Density-matrix bounds for ClNP as the P–N bond stretches, (7e, 6o)

The model geometry is Cs, with these bond lengths in Å: P–N 1.56; N–Cl 1.72. Angle: Cl–N–P 130°. From there P–N is set to r = 1.56, 1.9, 2.3, 2.7, 3.1 and 3.9 Å, the pieces moving rigidly. At each point H is the Coulomb Hamiltonian of 7 electrons in the 6 natural orbitals of a ²A′ CASSCF/cc-pVDZ solution, with 16 inner orbitals (13 a′, 3 a″) kept full. This finite model is defined by its integrals in double precision, and its lower bounds say nothing about the continuum.

Orbitals at 1.56 Å (Cs labels; main atomic weights):
1 (a′): σ(P–N); N 2s 50%, P 3p 26%
2 (a′): σ(P–N); N 2p 68%, P 3p 29%
3 (a″): π(P–N); N 2p 60%, P 3p 39%
4 (a′): in-plane π*(P–N); P 3p 79%, N 2p 11%
5 (a″): π*(P–N); P 3p 57%, N 2p 38%
6 (a′): σ*(P–N); P 3p 47%, N 2p 17%, non-valence 11%

E(r) is H's lowest doublet eigenvalue, in millihartree (mEh) from −854.585 hartree. The correlation energy will mean its depth below Φ, the high-spin determinant of these orbitals with most weight in that state. How do the lower bounds hold up along this path, and what do they prove about its shape?

Energy bounds are rounded outwards (lower ones down, upper ones up). The gaps and percentages that follow come from the printed numbers, and are rounded up where marked ≤.

⟨H⟩ is linear in the one- and two-electron density matrices (the moments), so its minimum under conditions that every state obeys is a lower bound, here certified in interval arithmetic. The minimizing moments are called the optimum. With annihilators a, occupations n = a†a and their total N, ⟨B†B⟩ ≥ 0 for any linear combination B of monomials aa (D), a†a† (Q) or a†a (G). For aaa (T1) or a†aa (T2), the three-electron terms cancel in ⟨B†B + BB†⟩ ≥ 0. With S_z = S = 1/2, the sum rules are ⟨X(N↑ − 4)⟩ = ⟨X(N↓ − 3)⟩ = ⟨XS₊⟩ = 0 for X = 1 or a†a.

Full CI gives the trial state Ψ (²A′), which is numerically exact, so the gaps below are the lower bounds' own slack.
r | natural occupations | weight of Φ | correlation energy | E ≤
1.56 Å | 1.99 1.97 1.91 1.01 0.09 0.03 | 0.94 | 78.8 | −79.339
1.9 Å | 1.99 1.93 1.77 1.01 0.23 0.06 | 0.84 | 117 | −45.413
2.3 Å | 2.00 1.76 1.42 1.00 0.58 0.24 | 0.56 | 190 | 2.929
2.7 Å | 2.00 1.41 1.15 1.00 0.85 0.59 | 0.29 | 285 | 12.941
3.1 Å | 2.00 1.21 1.06 1.00 0.94 0.79 | 0.19 | 358 | 11.972
3.9 Å | 2.00 1.06 1.01 1.00 0.99 0.94 | 0.14 | 441 | 11.072
At 2.3 Å, 2.7 Å, 3.1 Å and 3.9 Å, Φ is a poor reference. It may lie well above the Hartree–Fock determinant, which would make the relative gaps there look smaller.

Lower bounds, with each gap as a share of the correlation energy:
r | DQ | DQG | DQG+T1 | DQG+T1+T2
1.56 Å | −344 (336%) | −83.23 (4.9%) | −81.52 (2.8%) | −79.570 (0.29%)
1.9 Å | −478 (370%) | −53.09 (6.6%) | −49.62 (3.6%) | −46.273 (0.74%)
2.3 Å | −474 (251%) | −5.79 (4.6%) | −1.11 (2.1%) | 2.047 (0.46%)
2.7 Å | −554 (199%) | 8.96 (1.4%) | 11.837 (0.39%) | 12.718 (0.078%)
3.1 Å | −598 (170%) | 10.599 (0.38%) | 11.806 (0.046%) | 11.949 (0.0064%)
3.9 Å | −657 (151%) | 10.943 (0.029%) | 11.064 (0.0018%) | 11.070 (≤ 0.00046%)
mean seconds | 0.2 | 0.3 | 0.5 | 3.0

Next is the DQG optimum, uncertified. An eigenvalue is the least value of a condition's mean square over B with coefficients of norm 1 (– if above −10⁻⁵).
r | DQG gap | largest difference from Ψ's occupations | T1 eigenvalue | T2 eigenvalue | gap closed by T1
1.56 Å | 3.891 | 0.011 | −0.0033 | −0.0048 | 44%
1.9 Å | 7.677 | 0.021 | −0.0091 | −0.017 | 45%
2.3 Å | 8.719 | 0.062 | −0.026 | −0.037 | 54%
2.7 Å | 3.981 | 0.042 | −0.040 | −0.061 | 72%
3.1 Å | 1.373 | 0.037 | −0.038 | −0.061 | 88%
3.9 Å | 0.129 | 0.012 | −0.049 | −0.087 | 94%

At 1.56 Å, Ψ has the leading weights |222100⟩ 0.937, |220120⟩ 0.029, |211111⟩ 0.0096 (digits are occupations of that point's natural orbitals, in order). The DQG optimum violates T1, for example on orbitals 1 [σ(P–N)], 3 [π(P–N)] and 5 [π*(P–N)]. Take B₁ = a₃↓a₁↓a₁↑ and B₂ = a₅↓a₅↑a₃↓ (braces are anticommutators).
rounded mean of | Ψ | DQG
{B₁†, B₁} = n₁↑n₁↓n₃↓ + (1−n₁↑)(1−n₁↓)(1−n₃↓) = 1 − n₁↑ − n₁↓ − n₃↓ + n₁↑n₁↓ + n₁↑n₃↓ + n₁↓n₃↓ | 0.9515 | 0.9477
{B₂†, B₂} = n₃↓n₅↑n₅↓ + (1−n₃↓)(1−n₅↑)(1−n₅↓) | 0.0016 | 0.0007
{B₁†, B₂} = [n₃↓ + (1−n₃↓)]a†₁↑a†₁↓a₅↓a₅↑ = a†₁↑a†₁↓a₅↓a₅↑ | −0.0292 | −0.0376
In the last column the cross term's size exceeds the Cauchy–Schwarz limit √(0.9477×0.0007) = 0.0258. For B = B₁ + 18B₂, ⟨B†B + BB†⟩ = 0.9477 + 324×0.0007 − 36×0.0376 = −0.1791, against 0.4187 in Ψ. Alone, this 2×2 block gains next to nothing.

That optimum also violates T2, for example on orbitals 2 [σ(P–N)], 3 [π(P–N)], 5 [π*(P–N)] and 6 [σ*(P–N)]. Take B₁ = a†₂↓a₆↑a₃↑ and B₂ = a†₆↓a₆↑a₅↑.
rounded mean of | Ψ | DQG
{B₁†, B₁} = (1−n₂↓)n₃↑n₆↑ + n₂↓(1−n₃↑)(1−n₆↑) = n₂↓ − n₂↓n₃↑ − n₂↓n₆↑ + n₃↑n₆↑ | 0.0382 | 0.0424
{B₂†, B₂} = n₅↑n₆↑(1−n₆↓) + (1−n₅↑)(1−n₆↑)n₆↓ | 0.0041 | 0.0027
{B₁†, B₂} = [n₆↑ + (1−n₆↑)]a†₃↑a†₆↓a₅↑a₂↓ = a†₃↑a†₆↓a₅↑a₂↓ | −0.0105 | −0.0122
In the last column the cross term's size exceeds the Cauchy–Schwarz limit √(0.0424×0.0027) = 0.0107. For B = B₁ + 3B₂, ⟨B†B + BB†⟩ = 0.0424 + 9×0.0027 − 6×0.0122 = −0.0065, against 0.0121 in Ψ. Alone, this 2×2 block gains next to nothing.

At 2.3 Å, where the DQG gap is largest in mEh, Ψ has the leading weights |222100⟩ 0.555, |220120⟩ 0.164, |221110⟩ 0.117. The DQG optimum violates T2, for example on orbitals 2 [σ(P–N)], 3 [π(P–N)], 5 [π*(P–N)] and 6 [σ*(P–N)]. Take B₁ = a†₂↑a₃↓a₃↑, B₂ = a†₆↑a₅↑a₃↓ and B₃ = a†₆↑a₅↓a₃↑.
rounded mean of | Ψ | DQG
{B₁†, B₁} = (1−n₂↑)n₃↑n₃↓ + n₂↑(1−n₃↑)(1−n₃↓) = n₂↑ − n₂↑n₃↑ − n₂↑n₃↓ + n₃↑n₃↓ | 0.216 | 0.219
{B₂†, B₂} = n₃↓n₅↑(1−n₆↑) + (1−n₃↓)(1−n₅↑)n₆↑ | 0.048 | 0.059
{B₃†, B₃} = n₃↑n₅↓(1−n₆↑) + (1−n₃↑)(1−n₅↓)n₆↑ | 0.022 | 0.016
{B₁†, B₂} = −[n₃↓ + (1−n₃↓)]a†₃↑a†₆↑a₅↑a₂↑ = −a†₃↑a†₆↑a₅↑a₂↑ | −0.077 | −0.099
{B₁†, B₃} = [n₃↑ + (1−n₃↑)]a†₃↓a†₆↑a₅↓a₂↑ = a†₃↓a†₆↑a₅↓a₂↑ | −0.014 | 0.023
{B₂†, B₃} = [(1−n₆↑) + n₆↑]a†₃↓a†₅↑a₅↓a₃↑ = a†₃↓a†₅↑a₅↓a₃↑ | 0.023 | 0.019
For B = B₁ + 2B₂ − 2B₃, the last column gives ⟨B†B + BB†⟩ = 0.219 + 4×0.059 + 4×0.016 − 4×0.099 − 4×0.023 − 8×0.019 = −0.121, against 0.060 in Ψ. Alone, this 3×3 block gives E ≥ −5.60, closing 2.2% of the gap.

That optimum also violates T1, for example on orbitals 2 [σ(P–N)], 3 [π(P–N)], 5 [π*(P–N)] and 6 [σ*(P–N)]. Take B₁ = a₅↑a₃↓a₃↑ and B₂ = a₆↓a₃↑a₂↑.
rounded mean of | Ψ | DQG
{B₁†, B₁} = n₃↑n₃↓n₅↑ + (1−n₃↑)(1−n₃↓)(1−n₅↑) = 1 − n₃↑ − n₃↓ − n₅↑ + n₃↑n₃↓ + n₃↑n₅↑ + n₃↓n₅↑ | 0.001 | 0.002
{B₂†, B₂} = n₂↑n₃↑n₆↓ + (1−n₂↑)(1−n₃↑)(1−n₆↓) | 0.006 | 0.001
{B₁†, B₂} = −[n₃↑ + (1−n₃↑)]a†₃↓a†₅↑a₆↓a₂↑ = −a†₃↓a†₅↑a₆↓a₂↑ | 0.000 | 0.010
In the last column the cross term's size exceeds the Cauchy–Schwarz limit √(0.002×0.001) = 0.001. For B = B₁ − B₂, ⟨B†B + BB†⟩ = 0.002 + 0.001 − 2×0.010 = −0.017, against 0.007 in Ψ. Alone, this 2×2 block gives E ≥ −5.71, closing 0.9% of the gap.

At 3.9 Å, Ψ has the leading weights |211111⟩ 0.165, |222100⟩ 0.141, |220120⟩ 0.135. The DQG optimum violates T1, for example on orbitals 2 [σ(P–N)], 3 [π(P–N)], 5 [π*(P–N)] and 6 [σ*(P–N)]. Take B₁ = a₆↓a₆↑a₃↑ and B₂ = a₆↑a₅↑a₂↓.
rounded mean of | Ψ | DQG
{B₁†, B₁} = n₃↑n₆↑n₆↓ + (1−n₃↑)(1−n₆↑)(1−n₆↓) = 1 − n₃↑ − n₆↑ − n₆↓ + n₃↑n₆↑ + n₃↑n₆↓ + n₆↑n₆↓ | 0.329 | 0.458
{B₂†, B₂} = n₂↓n₅↑n₆↑ + (1−n₂↓)(1−n₅↑)(1−n₆↑) | 0.055 | 0.016
{B₁†, B₂} = −[n₆↑ + (1−n₆↑)]a†₃↑a†₆↓a₅↑a₂↓ = −a†₃↑a†₆↓a₅↑a₂↓ | 0.110 | 0.143
In the last column the cross term's size exceeds the Cauchy–Schwarz limit √(0.458×0.016) = 0.086. For B = B₁ − 3B₂, ⟨B†B + BB†⟩ = 0.458 + 9×0.016 − 6×0.143 = −0.256, against 0.164 in Ψ. Alone, this 2×2 block gains next to nothing.

One point's lower bound and another's upper bound enclose E(3.9 Å) − E(1.56 Å), which the trial energies put at 90.411.
conditions | at least | at most | width over that
DQG | 10.943 − (−79.339) = 90.282 | 11.072 − (−83.23) = 94.302 | 4.4%
DQG+T1 | 11.064 − (−79.339) = 90.403 | 11.072 − (−81.52) = 92.592 | 2.4%
DQG+T1+T2 | 11.070 − (−79.339) = 90.409 | 11.072 − (−79.570) = 90.642 | 0.26%
DQG proves that 1.56 Å is the lowest of these points in this orbital space, whereas DQ cannot rule out 1.9 Å, 2.3 Å, 2.7 Å, 3.1 Å or 3.9 Å.